Pairing of 6 active spin-½ fermions in an evenly spaced ladder of 4-fold levels: quasi-spin bounds

The model keeps three levels at ε = 0, 1, 2 (in model units), with room for Ω = 2, 2, 2 time-reversed pairs. All 6 spin-½ fermions are paired (seniority 0). With p_j pairs in level j, and S₊ = Σ S_j₊ creating a pair in any state,
H = 2 p₂ + 4 p₃ − G S₊S₋, G = 0.8.
Bound the lowest energy E in this sector.

Bounds are rounded outwards (lower ones down, upper ones up), and the terms that go into them to the safe side. Gaps come from the printed numbers, unless stated otherwise.

The levels are quasi-spins 1, 1, 1, with S_j₊S_j₋ = p_j(Ω_j − p_j + 1). The Fermi sea p = (2, 1, 0) gives E ≤ 2 − 0.8·(2·1 + 1·2) = −1.2. The total quasi-spin is ≤ 3, so its Casimir gives S₊S₋ ≤ 3·4 = 12 and E ≥ 2 − 0.8·12 = −7.6. The state φ that attains 12 fills each level to 1/2, and has energy (1/2)·12 − 9.6 ≤ −3.60.

Cauchy–Schwarz. With weights w = 0.34, 0.33, 0.33 of sum 1, S₊S₋ ≤ Σ S_j₊S_j₋/w_j, so H ≥ Σ f_j(p_j) with convex f_j:
f₁ = −(0.8/0.34) p(3 − p), increments −4.71, 0
f₂ = 2 p − (0.8/0.33) p(3 − p), increments −2.85, 2.00
f₃ = 4 p − (0.8/0.33) p(3 − p), increments −0.85, 4.00
The 3 smallest increments end at −0.85 (next: 0) and give p = (1, 1, 1), so E ≥ −4.706 − 2.849 − 0.849 ≥ −8.41.

Schur complement. The state φ draws 3 of 6 places without replacement, so its energy variance is (3·3/5)·[40/6 − (12/6)²] ≤ 4.8. Orthogonal to φ the quasi-spin is ≤ 2, so S₊S₋ ≤ 2·3 and H ≥ 2 − 0.8·6 = −2.8. The lower root of (−3.6 − E)(−2.8 − E) = 4.8 gives E ≥ −5.43.

Two-level pieces. Write H as a sum of two pieces, each with one step of the spectrum and a share of G, so that E is at least the sum of their minima. With q pairs above level k, a piece is tridiagonal in q, for two quasi-spins that Perron–Frobenius makes maximal.
k | piece | quasi-spins | q | lowest ≥
1 | 2 q − 0.4 S₊S₋ | 1, 2 | 1 to 3 | −1.436
2 | 2 q − 0.4 S₊S₋ | 2, 1 | 0 to 2 | −3.436
Piece 1 has diagonal (−0.4, 0.8, 3.6) and off-diagonal −0.4·(√12, √12). Shifted by 1.436, its pivots are 1.04, 0.383, 0.019 > 0.
Piece 2 has diagonal (−2.4, −1.2, 1.6) and off-diagonal −0.4·(√12, √12). Shifted by 3.436, its pivots are 1.04, 0.383, 0.019 > 0.
Summing both, E ≥ −4.872.

Barta. No off-diagonal element of H is positive, so E is at least the least local energy Hψ/ψ of any ψ > 0. With the amplitude Π x_j^p_j on each placement of the 3 pairs, Hψ/ψ = Σ 2ε_j p_j − G[3 + (Σ p_j/x_j)(Σ (Ω_j − p_j) x_j)]. For x = 1, 0.679, 0.461, the five lowest of the 7 fillings p and the highest are
(0, 1, 2): 10 − 0.8·(3 + 5.8112·2.679) ≥ −4.855
(2, 1, 0): 2 − 0.8·(3 + 3.4728·1.601) ≥ −4.848
(1, 0, 2): 8 − 0.8·(3 + 5.3384·2.358) ≥ −4.471
(0, 2, 1): 8 − 0.8·(3 + 5.11471·2.461) ≥ −4.470
(2, 0, 1): 4 − 0.8·(3 + 4.1692·1.819) ≥ −4.468
(1, 1, 1): 6 − 0.8·(3 + 4.642·2.14) ≥ −4.348
So E ≥ −4.855.

The projected BCS state (S₁₊ + 0.66 S₂₊ + 0.43 S₃₊)³|0⟩/3! has a squared norm of about 2.43, the t³ coefficient of (1 + t)² (1 + 0.4356 t)² (1 + 0.1849 t)². It has ⟨p⟩ ≈ 1.47, 1.00, 0.526 and, from unrounded values, Σ 2ε_j⟨p_j⟩ ≤ 4.11474 and ⟨S₊S₋⟩ ≥ 10.85646, so E ≤ 4.11474 − 0.8·10.85646 ≤ −4.5704. Barta's least and greatest local energies Hψ/ψ for a converged ψ > 0 (7 components, 10 ms) give −4.5736 ≤ E ≤ −4.5735, with ⟨p⟩ ≈ 1.47, 1.00, 0.528. That upper bound is a gain of 3.3735 on the sea, of which this projected state misses 0.092%.

The column G = 0.8 gives the gap from each lower bound above to −4.5735, as a share of that gain. The other two use their own gains, and retuned, unrounded bounds.
method | G = 0.2 | G = 0.8 | G = 3.2 | time
Casimir | 593% | 90% | 17% | <1 ms
Cauchy–Schwarz | 356% | 114% | 87% | 8 ms
Schur | 593% | 25% | 0.27% | <1 ms
two-level pieces | 130% | 8.8% | 0.38% | 3 ms
Barta | 70% | 8.3% | 0.43% | 10 ms